A semiclassical series with a proved remainder for a deep well in hyperbolic space

(a) A particle in two-dimensional hyperbolic space of curvature −1 has H = −∇² + V with V = g²F² and F = (2 cosh²r + 1) tanh r (ħ²/2m = 1), where r is the distance from a fixed point. E₀ is its lowest energy. Enclose E₀ for every g > 0.
(b) As in (a), with F = (cosh²r + 1) tanh r.

Bounds are rounded outwards (lower ones down, upper ones up). Percentage gaps come from the rounded numbers as printed.

(a) The ground state has no node, so work among radial states. Here ∇²ψ = ψ″ + ψ′ coth r, with weight sinh r. Put y = sech²r ∈ (0, 1], so that y′ = −2y tanh r, tanh²r = 1 − y.

If exp(−∫W) decays, E₀ lies between the extremes of the local energy U = V + div W − W², where div W = W′ + W coth r. With W = gF + W₁, U = g(div F − 2FW₁) + A, where A = div W₁ − W₁². F grows while the corrections stay bounded, so the decay is assured.

Here div F = 6/y − 1 + y, which is 6 where F = 0. W₁ = −((y − 6)/(2(2 + y))) tanh r makes the bracket equal to that everywhere, and A = −(12 − 112y + 39y² + y³)/(4(2 + y)²). Now
  (2 + y)²(A + 3/4) = 31y − 9y² − y³/4 = y(1 − y)(37/4 + y/4) + 87y/4 ≥ 0
  (2 + y)²(11/6 − A) = 31/3 − 62y/3 + 139y²/12 + y³/4 = (31/3)(y − 1)² + 5y²/4 + y³/4 ≥ 0
so 6g − 3/4 ≤ E₀ ≤ 6g + 11/6.

At three couplings, the last bounds on E₀ and their gap as a share of the energy itself are
g | lower | upper | numerical (uncertified) | gap
1 | 5.25 | 7.84 | 7.63 | 34%
4 | 23.25 | 25.84 | 25.67 | 10%
16 | 95.25 | 97.84 | 97.67 | 2.7%

(b) Here div F = 3/y + y, which is 4 where F = 0. W₁ = −((y − 3)/(2(1 + y))) tanh r makes the bracket equal to that everywhere, and A = −(3 − 41y + 21y² + y³)/(4(1 + y)²). Now
  (1 + y)²(A + 3/4) = 47y/4 − 9y²/2 − y³/4 = y(1 − y)(19/4 + y/4) + 7y ≥ 0
  (1 + y)²(11/8 − A) = 17/8 − 15y/2 + 53y²/8 + y³/4 = (225/34)(y − 17/30)² + y²/136 + y³/4 ≥ 0
so 4g − 3/4 ≤ E₀ ≤ 4g + 11/8.

Next add W₂/g, with W₂ = (A − 1)/(2F) = (y(−7 + 26y + y²)/(8(1 + y)³)) tanh r. Then U = 4g + 1 + B/g − W₂²/g², where B = div W₂ − 2W₁W₂ = −y(−7 + 60y − 83y² + 10y³)/(2(1 + y)⁴). Now
  (1 + y)⁴(B + 1/4) = 1/4 + 9y/2 − 57y²/2 + 85y³/2 − 19y⁴/4 = (y − 2/5)²[y(387/10 − 19y/4) + 101/100] + (221/100)(y − 1/5)² ≥ 0
  (1 + y)⁴(5/8 − B) = 5/8 − y + 135y²/4 − 39y³ + 45y⁴/8 = (1 − y)[(9/160)(y − 10/3)² + y²(5331/160 − 45y/8)] ≥ 0
  (1 + y)⁶(1/50 − W₂²) = 1/50 + 3y/25 − 149y²/320 + 2193y³/320 − 2517y⁴/160 + 7721y⁵/800 + 1307y⁶/1600 + y⁷/64 = (22201/49152)y(y − 384/745)² + y³(y − 3/4)²(55823/5120 + 2689y/3200 + y²/64) + 32999y³/122880 + 963y⁴/6400 + 1/50 ≥ 0
so 4g + 1 − 1/(4g) − 1/(50g²) ≤ E₀ ≤ 4g + 1 + 5/(8g).

The earlier formula gives the better upper bound at g = 1. At three couplings, the best bounds on E₀ and their gap as a share of the energy itself are
g | lower | upper | numerical (uncertified) | gap
1 | 4.73 | 5.38 | 5.21 | 12%
4 | 16.936 | 17.157 | 17.112 | 1.3%
16 | 64.984 | 65.040 | 65.036 | 0.086%